Extinction rate of a population with double branching and death by isolation

Each site of an infinite chain is empty (0) or holds a particle (1). Strings of adjacent sites change as follows:
1 → 0 at rate 1
010 → 111 at rate 1
010 → 000 at rate 0.5
Bound the gap α above the empty state: the supremum of the rates at which the mean particle number decays exponentially from every finite start.

Bounds are rounded outwards (lower ones down, upper ones up). The percentage width comes from the printed bounds.

Let [w] count the occurrences of a pattern w, with * for any site, and let a prime denote the expected rate of change. Empty sites can be eliminated, as in [10] = [1] − [11]. Then
[1]′ = 0.5[1] − 3[11] + 1.5[111]
[11]′ = 2[1] − 6[11] + 2[1*1] − [1*11] − [11*1] + 2[1111]
[111]′ = [1] − 2[11] + 2[1*1] − 4[111] − 2[11*11] + 2[11111]

Lower bounds. These equations need not close. It is enough to find a combination F, at least a multiple of the particle number, with F′ ≤ −γF in every finite configuration; then α ≥ γ.
- F = [1] has F′ = 0.5[1] − 3[11] + 1.5[111]. On the configurations 1, 11, 101, 111, 1001, 1011, 1101, 1111, −F′/F is −0.50, 1.00, −0.50, 1.00, −0.50, 0.50, 0.50, 1.00. In general −F′ + 0.5F = 1.5[11] + 1.5[011] ≥ 0, which does not show decay.
- F = 5[1] − 2[11] = 3[1] + 2[01] has F′ = −1.5[1] − 3[11] − 4[1*1] + 7.5[111] + 2[1*11] + 2[11*1] − 4[1111]. On the configurations 1, 11, 101, 111, 1001, 1011, 1101, 1111, −F′/F is 0.30, 0.75, 0.70, 0.64, 0.30, 0.73, 0.73, 0.57. In general −F′ − 0.3F = 0.1[11] + 1.5[011] + 2[101] + 2[0011] + 2[0101] ≥ 0, so α ≥ 0.3.
- F = 50[1] − 31[11] + 9[111] = 28[1] + 13[01] + 9[010] has F′ = −28[1] + 18[11] − 44[1*1] + 39[111] + 31[1*11] + 31[11*1] − 62[1111] − 18[11*11] + 18[11111]. On the configurations 1, 11, 101, 111, 1001, 1011, 1101, 1111, −F′/F is 0.56, 0.55, 1.00, 0.55, 0.56, 0.66, 0.66, 0.54. In general −F′ − 0.53F = 0.16[1] + 1.11[01] + 0.23[010] + 13[0101] + 13[1010] + 18[01010] ≥ 0, so α ≥ 0.53.

Upper bounds. Ending the process once its particles span more than 3 sites only speeds the decay. The shapes 1, 11, 101, 111 then have the generator G = [[−2.5,0,0,1], [2,−2,0,0], [3,0,−5,0], [0,2,1,−3]]. The vector f = (23, 37, 16, 40) has −Gf = (17.5, 28, 11, 30) ≤ 0.761f, so α ≤ 0.761. Widths 2, 4, 6, 9, 12 with f optimized give 2.00, 0.632, 0.5928, 0.58719, 0.586941 (the last in 3 s).

An F with F′ ≥ −γF likewise gives α ≤ γ. Linear programs over the patterns up to each length, verified in integers, give:
length | α ≥ | α ≤ | seconds
1 | fails (≈ −0.50) | 1.00 | 0.2
2 | 0.313 | 0.806 | 0.2
3 | 0.552 | 0.669 | 0.2
4 | 0.5813 | 0.618 | 0.2
5 | 0.58633 | 0.597 | 0.3
6 | 0.586850 | 0.5903 | 0.6
8 | 0.586920 | 0.58733 | 11

So 0.586920 ≤ α ≤ 0.586941, a width of 0.0036% of the upper bound. Of the lengths tried, 2 is the first to prove exponential extinction.